Concavity in a coupling for the Bose–Hubbard model on a triangle

The bonds ⟨ij⟩ are 1–2, 1–3, 2–3. N bosons have H = −Σ t(bᵢ†bⱼ + bⱼ†bᵢ) + Σ U nᵢ(nᵢ − 1)/2. Bound the lowest eigenvalue E(U) over the whole range given, and at its midpoint the ground-state mean O of dH/dU, which is Σ nᵢ(nᵢ − 1)/2.
  (a) N = 4; t = 2; −3 ≤ U ≤ 1
  (b) N = 4; t = 1; −1 ≤ U ≤ 3

Bounds are rounded outwards (lower ones down, upper ones up). Percentages come from the rounded numbers as printed.

(a) Use the symmetric wavefunction ψ of the N positions, labelled by the sites' occupations. A hop from a site with n bosons then carries a factor n. No off-diagonal element is positive, so by Perron–Frobenius some ground state is nonnegative and has every symmetry. Up to the site permutations (1 2 3) and (1 2), the amplitudes (with their weights) are ψ₁ on 400 (3), ψ₂ on 310 (24), ψ₃ on 220 (18), ψ₄ on 211 (36). The weight w counts the configurations that share an amplitude, times N!/Π nᵢ!. H is symmetric for the squared norm Σ wψ², and ⟨H⟩ = Σ wψ(Hψ)/Σ wψ². On the amplitudes, H acts as
  (Hψ)₁ = 6Uψ₁ − 16ψ₂
  (Hψ)₂ = −2ψ₁ + (−2 + 3U)ψ₂ − 6ψ₃ − 6ψ₄
  (Hψ)₃ = −8ψ₂ + 2Uψ₃ − 8ψ₄
  (Hψ)₄ = −4ψ₂ − 4ψ₃ + (−8 + U)ψ₄

For any positive ψ, the lowest level is a weighted average of the entry-by-entry ratios Hψ/ψ, as the overlap of ψ with that nonnegative ground state shows. So the least ratio is a lower bound (Barta). Barta's bound at the two ends:
  at U = −3, ψ = (52, 19, 13, 10) gives Hψ = (−1240, −451, −310, −238) and E ≥ −310/13 ≥ −23.85
  at U = 1, ψ = (28, 35, 38, 41) gives Hψ = (−392, −495, −532, −579) and E ≥ −99/7 ≥ −14.15
A minimum of linear functions is concave, so in between E lies above the chord through these bounds: E ≥ −16.575 + 2.425U.

The trial state (14, 11, 10, 9) gives
  E ≤ [−7392 − 43296 − 28800 − 50544 + (3528 + 8712 + 3600 + 2916)U]/(588 + 2904 + 1800 + 2916) = (−130032 + 18756U)/8208,
so −19.000 ≤ E(−1) ≤ −18.12. The midpoint's ground state is a trial state at both ends, so E(midpoint ± s) ≤ E(midpoint) ± sO. Thus (−14.15 + 18.12)/2 ≤ O ≤ (−18.12 + 23.85)/2, or 1.985 ≤ O ≤ 2.865. Numerically (uncertified) E(−1) ≈ −18.130 and O ≈ 2.283, so the range is 39% of |O|.

(b) Now
  (Hψ)₁ = 6Uψ₁ − 8ψ₂
  (Hψ)₂ = −ψ₁ + (−1 + 3U)ψ₂ − 3ψ₃ − 3ψ₄
  (Hψ)₃ = −4ψ₂ + 2Uψ₃ − 4ψ₄
  (Hψ)₄ = −2ψ₂ − 2ψ₃ + (−4 + U)ψ₄

Barta's bound at the two ends:
  at U = −1, ψ = (58, 31, 25, 21) gives Hψ = (−596, −320, −258, −217) and E ≥ −31/3 ≥ −10.34
  at U = 3, ψ = (2, 5, 7, 11) gives Hψ = (−4, −16, −22, −35) and E ≥ −16/5 = −3.2
The chord gives E ≥ −8.555 + 1.785U.

The trial state (7, 11, 13, 15) gives
  E ≤ [−1848 − 26928 − 24336 − 58320 + (882 + 8712 + 6084 + 8100)U]/(147 + 2904 + 3042 + 8100) = (−111432 + 23778U)/14193,
so −6.770 ≤ E(1) ≤ −6.17. The ends then give (−3.2 + 6.17)/2 ≤ O ≤ (−6.17 + 10.34)/2, or 1.485 ≤ O ≤ 2.085. Numerically E(1) ≈ −6.177 and O ≈ 1.680, so the range is 36% of |O|.